18 spin-polarized electrons on Haldane's sphere at 2l = 37 with V₁ repulsion

N = 18 spin-polarized electrons share the 38 orbitals of one Landau level on a sphere, a finite shell with l = 37/2. That is the value 2l = (7/3) N − 5 of Jain's ν = 3/7 state. With n_m the number of pairs of angular momentum 2l − m (m odd), and Haldane's pseudopotentials V_m as coefficients,
H = n₁.
Bound the ground-state energy E.

Bounds are rounded outwards (lower ones down, upper ones up), and the certificate's constant down. Gaps come from the printed numbers, and the shares of the excess are rounded to sum to 100%.

The 19 numbers n_m ≥ 0 sum to 153. Spread evenly over the pair states they give 15.89, the mean energy of all 3.4×10¹⁰ states. The occupations 10000111111000000001111111000000011110 of the L_z orbitals give E ≤ 9.55. An unrestricted determinant (0.5 s) gives E ≤ 8.66. Gaps to the best upper bound are given as shares of the 7.23 gained below that mean.

Minimizing ⟨H⟩ over mean n_m, under conditions that every state obeys, bounds E from below. The rank-k density multipole has the square G_k = 18 + 2 Σ R_k(m) n_m ≥ 0, where the 6j symbol in R_k(m) = 38(−1)^m{37/2 37/2 37−m; 37/2 37/2 k} makes it a polynomial in x = (37 − m)(38 − m)/721.5 − 1: R₁ = x, R₂ = (1443 x² + 2 x − 481)/960.
The G_k with k ≤ 16 leave the bound at the trivial 0.
Each row gives the bound, and the multipole that its minimum violates most, both from unrounded n_m.
conditions | E ≥ | gap | worst multipole | time
G_k, k ≤ 16 | 0.00 | 120% | G₁₇ = −10 | 20 ms
G_k, k ≤ 20 | 0.07 | 119% | G₂₉ = −7.6 | 40 ms
G_k, k ≤ 28 | 0.08 | 119% | G₂₉ = −2.3 | 80 ms
G_k, k ≤ 37 | 0.09 | 119% | all ≥ 0 | 0.1 s

A rounded certificate for the full linear program subtracts
0.2475 G₁ + 0.3035 G₂ + 0.2644 G₃ + 0.1663 G₄ + 0.0677 G₅ + 0.0073 G₆ + 0.0027 G₁₁ + 0.0251 G₁₂ + 0.085 G₁₃ + 0.1266 G₁₄ + 0.1328 G₁₅ + 0.1046 G₁₆ + 0.0584 G₁₇ + 0.0131 G₂₉
from H, leaving the constant −28.89000 and pair energies ≥ 0.18929. So E ≥ 153·0.18929 − 28.89000 ≥ 0.07. The best trial state's excess of 8.59 over that sits, by unrounded values, in G₃ (14%), G₄ (14%), G₁₄ (12%), G₁₅ (11%), G₂ (9%) and G₁₃ (9%), with the other 31% in smaller terms. The unrounded certificate, which isn't printed, proves the stronger 0.09.

For cubic O, O†O + OO† has no three-body part, so it constrains the n_m too. Its positivity for O = a†a†a† (T1: 51 blocks up to 6×6, 0.1 s) gives 2.62 (gap 84%). Adding O = a†a†a (T2: 55 blocks up to 19×19, 0.4 s) gives 4.83 (gap 53%). In all, 4.83 ≤ E ≤ 8.66, with the lower bound from the run with T2, whose own certificate isn't printed.

The mean n_m for m ≤ 19 at each optimum, and the structure factor from all the unrounded n_m (uncertified):
m | x | spread evenly | linear program | + T1, T2 | best trial
1 | 0.85 | 15.89 | 0.09 | 4.84 | 8.66
3 | 0.65 | 15.02 | 37.95 | 26.03 | 19.74
5 | 0.46 | 14.15 | 8.31 | 14.03 | 15.82
7 | 0.29 | 13.28 | 0.50 | 8.37 | 10.52
9 | 0.13 | 12.41 | 19.20 | 11.32 | 11.03
11 | −0.03 | 11.53 | 10.87 | 15.18 | 13.14
13 | −0.17 | 10.66 | 20.54 | 12.91 | 13.17
15 | −0.30 | 9.79 | 3.75 | 10.49 | 11.05
17 | −0.42 | 8.92 | 15.42 | 7.75 | 8.45
19 | −0.53 | 8.05 | 0 | 6.98 | 6.82
G_k/18 for k = 1, …, 12, linear program: 0, 0, 0, 0, 0, 0, 2.69, 2.51, 1.88, 1.15, 0, 0.
+ T1, T2: 0.00, 0.04, 0.10, 0.20, 0.34, 0.64, 1.77, 1.74, 1.08, 0.77, 0.57, 0.44.
Best trial: 0.05, 0.15, 0.26, 0.39, 0.50, 0.62, 1.49, 1.06, 0.75, 0.71, 0.63, 0.57.

Adding ⟨H⟩ ≤ 8.66 and extremizing each quantity proves that every ground state has 14.26 ≤ ⟨n₃⟩ ≤ 27.01, 2.38 ≤ ⟨G₇⟩ ≤ 46.54 and G₁ ≤ 17.2. As L(L + 1) = 360.75 G₁, its angular momentum is L ≤ 78, out of a possible 180.